Exactly solvable pieces for the spin-2 Heisenberg model on the bilayer anisotropic triangular lattice, J = (1, −1/2, 1/3)

Spins 2 sit on the infinite bilayer anisotropic triangular lattice. Its 2D cell has two sites (A1, A2), and A1(0,1) is A1 shifted by (0,1) cells. Each cell's seven bonds form three symmetry classes:
class 1, J₁ = 1: A1–A1(0,1), A1–A1(1,−1), A2–A2(0,1), A2–A2(1,−1) (in a layer, making separate nets)
class 2, J₂ = −1/2: A1–A1(1,0), A2–A2(1,0) (in a layer, making chains)
class 3, J₃ = 1/3: A1–A2 (rungs, making dimers)
H = Σ J Sᵢ·Sⱼ counts each bond once, with ħ = 1. Bound the ground-state energy per site, e.

Decimal bounds are rounded outwards (lower ones down, upper ones up). Gaps and percentages come from the printed numbers.

Let cₖ be the mean of ⟨S·S⟩ over class k. The classes have 2, 1 and 1/2 bonds per site, so e = 2c₁ − (1/2)c₂ + (1/6)c₃. An operator inequality on a small piece, averaged over its symmetry copies, constrains c₁, c₂ and c₃ in any state. Minimizing e under such constraints gives a lower bound. A piece's sites are numbered as listed, and a sum of spins shares its letter with its quantum number.

Single bonds allow −6 ≤ c₁, c₂, c₃ ≤ 4, so e ≥ −15, with the optimum c = (−6, 4, −6).

Stars.
(a) On the four-arm star {A1, A1(0,1), A1(0,−1), A1(1,−1), A1(−1,1)}, K = S₂+S₃+S₄+S₅ and T = S₁+K give S₁·K = (1/2)T(T+1) − (1/2)K(K+1) − 3, with minimum −18 at (K, T) = (8, 6) (next −16 at (7, 5), then −14 at (6, 4)). Its four bonds of class 1 give 4c₁ ≥ −18, which the last optimum's −24 violates.
(b) On the five-arm star {A1, A2, A1(0,1), A1(0,−1), A1(1,−1), A1(−1,1)}, K = S₂+…+S₆ and T = S₁+K give S₁·K = (1/2)T(T+1) − (1/2)K(K+1) − 3, with minimum −22 at (K, T) = (10, 8) (next −20 at (9, 7), then −18 at (8, 6)). Its bonds 1–3, 1–4, 1–5, 1–6 (class 1) and 1–2 (class 3) give 4c₁ + c₃ ≥ −22, which the last optimum's −30 violates.
By c₂ ≤ 4, (a) and (b), e = (1/2)(−c₂) + (1/3)(4c₁) + (1/6)(4c₁ + c₃) ≥ −2 − 6 − 11/3 = −35/3, now at c = (−9/2, 4, −4).

Simplices gain nothing, as c = (−9/2, 4, −4) still satisfies the one inequality kept for these pieces: 2c₁ + c₂ ≥ −9, from equal weights on the triangle {A1, A1(1,0), A1(0,1)}.

Complete multipartite pieces.
(c) On the square {A1, A1(1,0), A1(0,1), A1(1,−1)} (opposite corners first), K = S₁+S₂, L = S₃+S₄ and T = K+L give K·L = (1/2)T(T+1) − (1/2)L(L+1) − (1/2)K(K+1), with minimum −20 at (K, L, T) = (4, 4, 0) (next −19 at (4, 4, 1)). Its four bonds of class 1 give 4c₁ ≥ −20, which the last optimum's −18 satisfies.
They gain nothing, as c = (−9/2, 4, −4) still satisfies all 4 inequalities kept for these pieces. The others aren't listed here.

Pieces with weighted inner bonds gain nothing, as c = (−9/2, 4, −4) still satisfies all 191 inequalities kept for these pieces, which aren't listed here.

Trial states give upper bounds.
Put A2 down and A1 up, reversing with each step along the second axis. Then 4 of 4, 0 of 2 and 1 of 1 bonds are antiparallel, so c = (−4, 4, −4) and e ≤ −32/3 < −10.6666.
On each antiparallel bond of class 1, with i up and j down, now apply exp(−2iθ SˣᵢSʸⱼ), and write s = sin θ, u = cos θ. These gates commute, and a partner of spin S shortens a site's mean spin by u^(2S). Summing 2S over a site's partners gives m = 16. With g = uᵐ⁻¹, a gated bond's ⟨S·S⟩ is multiplied by gᵢgⱼ + s(gᵢ + gⱼ), and any other's by u^(2S) for each partner that its ends don't share:
  c₁ = −4u³⁰ − 8su¹⁵
  c₂ = 4u¹⁶
  c₃ = −4u³²
At s = 0.05, c ≈ (−4.24516, 3.92070, −3.84297) and e ≤ −11.0911.

Each row keeps the pieces above it, except in the last column. Gaps run from the exact fractions above to the −11.0911 of the gated state, relative to its magnitude.
pieces added | inequalities kept for these pieces (the strongest for each left side) | e ≥ | gap | e ≥ from these and single bonds
single bonds | 6 | −15.0000 | 35% | −15.0000
stars | 16 | −11.6667 | 5.2% | −11.6667
simplices | 1 | −11.6667 | 5.2% | −15.0000
complete multipartite pieces | 4 | −11.6667 | 5.2% | −12.8334
pieces with weighted inner bonds | 191 | −11.6667 | 5.2% | −11.6667
The last column also rests on:
  2c₁ + 2c₃ ≥ −20, from equal weights on the square {A1, A2(0,1), A2, A1(0,1)} (opposite corners first)
  8c₁ + 2c₂ ≥ −28, from weights 2 (1–2, 1–3, 1–4, 1–5) and 1 (2–3, 4–5) on the bow tie {A1, A1(0,1), A1(−1,1), A1(0,−1), A1(1,−1)}
  8c₁ + 2c₂ + 2c₃ ≥ −36, from weights 2 (1–2, 1–3, 1–4, 1–5, 1–6) and 1 (3–4, 5–6) on the 6-site piece {A1, A2, A1(0,1), A1(−1,1), A1(0,−1), A1(1,−1)}
  for complete multipartite pieces, e = (1/2)(−c₂) + (11/24)(4c₁) + (1/12)(2c₁ + 2c₃) ≥ −2 − 55/6 − 5/3 = −77/6
  for pieces with weighted inner bonds, e = (−c₂) + (1/6)(8c₁ + 2c₂) + (1/12)(8c₁ + 2c₂ + 2c₃) ≥ −4 − 14/3 − 3 = −35/3
Of the inequalities kept in all rows together, 205 aren't printed above, as no bound in the table needs them.

So −11.6667 ≤ e ≤ −11.0911. The gated state leaves slack 0.0793 in c₂ ≤ 4, 1.0194 in (a) and 1.1764 in (b). Multiplied by 1/2, 1/3 and 1/6, that is 7%, 59% and 34% of the gap of 0.5756. With e ≤ −11.0911, single bonds and the lettered inequalities force −4.500 ≤ c₁ ≤ −4.068; c₂ ≥ 2.848; −5.727 ≤ c₃ ≤ −0.546. Separable pairs have c₁ ≥ −4, so there are entangled bonds in class 1.

Varying J₃ alone needs no new inequality. The bound is then a broken line:
J₃ | optimal c | e ≥
0 to 1 | (−9/2, 4, −4) | −11 − 2J₃
1 to 2 | (−4, 4, −6) | −10 − 3J₃